Bounds on the magnetization curve of the spin-1/2 Heisenberg antiferromagnet on a modulated body-centred cubic lattice, J = (1, 2/3, 1/2, 1)

Spins 1/2 sit on an infinite body-centred cubic lattice with a periodic pattern of couplings. Its 3D cell has two sites (A, B), and B(−1,−1,0) is B shifted by (−1,−1,0) cells. Each cell's eight bonds form four symmetry classes:
class 1, J₁ = 1: A–B, A–B(−1,−1,0) (making chains)
class 2, J₂ = 2/3: A–A(1,0,0), A–A(0,1,0) (making sheets)
class 3, J₃ = 1/2: A–B(0,0,−1), A–B(−1,−1,−1) (making chains)
class 4, J₄ = 1: B–B(1,0,0), B–B(0,1,0) (making sheets)
H = Σ J Sᵢ·Sⱼ − h Σ Sᶻᵢ counts each bond once, with ħ = 1. Bound the ground-state energy per site e at every h ≥ 0, and the field h* at which all spins become polarized.

Decimal bounds and ranges are rounded outwards (lower ends down, upper ends up). Gaps and the trial energy's size come from the rounded bounds.

Let c₁, c₂, c₃, c₄ be the mean of ⟨S·S⟩ over each class, and m that of ⟨Sᶻ⟩, which by site letter is m = (1/2)m(A) + (1/2)m(B). Then e = c₁ + (2/3)c₂ + (1/2)c₃ + c₄ − hm. A piece with total spin T has Tᶻ ≤ T, so any rising line under its levels, plotted against T, is an operator inequality in Tᶻ. Averaged over the piece's symmetry copies, it holds for these means in any state. S₁, S₂, … are a piece's spins as listed, and a sum of spins shares its letter with its quantum number.

The bond A–B has levels −3/4, 1/4 at T = 0, 1, so c₁ ≥ max[−3/4, m(A) + m(B) − 3/4].
The bond A–A(1,0,0) likewise gives c₂ ≥ max[−3/4, 2m(A) − 3/4].
The bond A–B(0,0,−1) likewise gives c₃ ≥ max[−3/4, m(A) + m(B) − 3/4].
The bond B–B(1,0,0) likewise gives c₄ ≥ max[−3/4, 2m(B) − 3/4].
(a) On the eight-arm star {B, A, A(0,0,1), B(1,0,0), B(−1,0,0), B(0,1,0), B(0,−1,0), A(1,1,0), A(1,1,1)}, K = S₂+…+S₉ and T = S₁+K give S₁·K = (1/2)T(T+1) − (1/2)K(K+1) − 3/8. Its lowest level for each T is −1, −3/2, −2, −5/2, 2 at T = 1/2, 3/2, 5/2, 7/2, 9/2, and Tᶻ averages to 4m(A) + 5m(B). So
  2c₁ + 2c₃ + 4c₄ ≥ max[−5/2, 18m(A) + (45/2)m(B) − 73/4].
(b) On the complete bipartite graph of 2 + 3 sites {A, A(1,1,0), B, A(1,0,0), A(0,1,0)}, K = S₁+S₂, L = S₃+S₄+S₅ and T = K+L give K·L = (1/2)T(T+1) − (1/2)L(L+1) − (1/2)K(K+1). Its lowest level for each T is −5/2, −1, 3/2 at T = 1/2, 3/2, 5/2, and Tᶻ averages to 4m(A) + m(B). So
  2c₁ + 4c₂ ≥ max[−5/2, 6m(A) + (3/2)m(B) − 13/4, 10m(A) + (5/2)m(B) − 19/4].
(c) The complete bipartite graph of 2 + 3 sites {B, B(1,1,0), B(1,0,0), A(1,1,0), A(1,1,1)} has the levels of (b), and Tᶻ averages to 2m(A) + 3m(B). So
  2c₁ + 2c₃ + 2c₄ ≥ max[−5/2, 3m(A) + (9/2)m(B) − 13/4, 5m(A) + (15/2)m(B) − 19/4].

Minimizing e under these, with c₁ ≤ 1/4, c₂ ≤ 1/4, c₃ ≤ 1/4, c₄ ≤ 1/4, |m(A)| ≤ 1/2 and |m(B)| ≤ 1/2, gives a broken line:
h | optimal c₁, c₂, c₃, c₄ | optimal m(A), m(B) | e ≥
0 to 1/3 | −3/4, −1/4, 1/4, −3/8 | −3/16, 3/16 | −7/6
1/3 to 104/33 | −55/124, −25/62, −17/62, −33/124 | 2/31, 15/62 | −415/372 − (19/124)h
104/33 to 169/33 | −77/260, −43/260, −1/10, −111/260 | 19/65, 21/130 | −53/60 − (59/260)h
169/33 to 21/4 | −11/68, 1/4, 1/17, −39/68 | 1/2, 3/34 | −55/102 − (5/17)h
21/4 to 27/4 | −1/12, 1/4, 0, −5/12 | 1/2, 1/6 | −1/3 − (1/3)h
above 27/4 | 1/4, 1/4, 1/4, 1/4 | 1/2, 1/2 | 19/24 − (1/2)h
As e is concave in h, and its slope is at least −1/2, only the corners need proof, each by a positive combination of the inequalities. For example:
  h = 0: e = (1/6)c₁ + (1/2)(c₁ + c₃ + 2c₄) + (1/3)(c₁ + 2c₂) ≥ −1/8 − 5/8 − 5/12 = −7/6
  h = 169/33: e = (1/2)(c₁ − m(A) − m(B)) + (2/3)(c₂ − 2m(A)) + (16/33)(c₄ − 2m(B)) + (1/66)(c₁ + c₃ + 2c₄) + (4/33)(4c₁ + 4c₃ + 4c₄ − 6m(A) − 9m(B)) ≥ −3/8 − 1/2 − 4/11 − 5/264 − 26/33 = −45/22
  h = 27/4: e = (7/24)(−m(A)) + (1/2)(c₁ − m(A) − m(B)) + (2/3)(c₂ − 2m(A)) + (1/2)(c₄ − 2m(B)) + (1/8)(4c₁ + 4c₃ + 4c₄ − 10m(A) − 15m(B)) ≥ −7/48 − 3/8 − 1/2 − 3/8 − 19/16 = −31/12

Trial states give upper bounds. In the cone state the spins have azimuth 0° at A, 180° at B, advancing by 180°, 180° and 0° per cell along the axes, and one polar angle θ. So e ≤ −(19/24) sin²θ + (19/24) cos²θ − (1/2)h cos θ, which is least at cos θ = (3/19)h, up to 1.
State 1 has all spins up: c₁ = 1/4, c₂ = 1/4, c₃ = 1/4, c₄ = 1/4 and m = 1/2, so e ≤ 19/24 − (1/2)h.

The pieces are added one at a time below. Gaps are relative to 0.791, the size of the trial energy at h = 0. The last column is what the inequalities allow once e is at most the trial energy, before that is rounded.
h | e ≥ from bonds | with (a) | with (b) | with (c) | e ≤ | gap | m over its saturated value
0 | −2.375 | −1.500 | −1.167 | −1.167 | −0.791 (cone) | 48% | ≤ 0.49
1 | −2.375 | −1.500 | −1.277 | −1.269 | −0.831 (cone) | 55% | ≤ 0.59
2 | −2.375 | −1.646 | −1.442 | −1.423 | −0.949 (cone) | 60% | ≤ 0.69
3 | −2.375 | −1.792 | −1.607 | −1.576 | −1.146 (cone) | 54% | ≤ 0.77
4 | −2.375 | −1.938 | −1.842 | −1.792 | −1.423 (cone) | 47% | 0.13 to 0.85
5 | −2.375 | −2.084 | −2.084 | −2.018 | −1.778 (cone) | 30% | 0.26 to 0.92
6 | −2.459 | −2.396 | −2.396 | −2.334 | −2.212 (cone) | 15% | 0.43 to 0.99

Above h = 27/4 the lower bound equals the polarized state's energy, so h* ≤ 27/4. The cone is lower than that state up to h = 19/3. Small tilts εu, with u = −2, 3 on A, B and reversed with each step along the first or second axis, do better. As Σ(uᵢ − uⱼ)² is 50, 32, 50 and 72 by class, they change a cell's energy by ε²/2 times hΣSᵢuᵢ² − ΣJSᵢSⱼ(uᵢ − uⱼ)² = (13/2)h − 505/12, which is negative for h < 505/78. So 6.474 ≤ h* ≤ 6.750.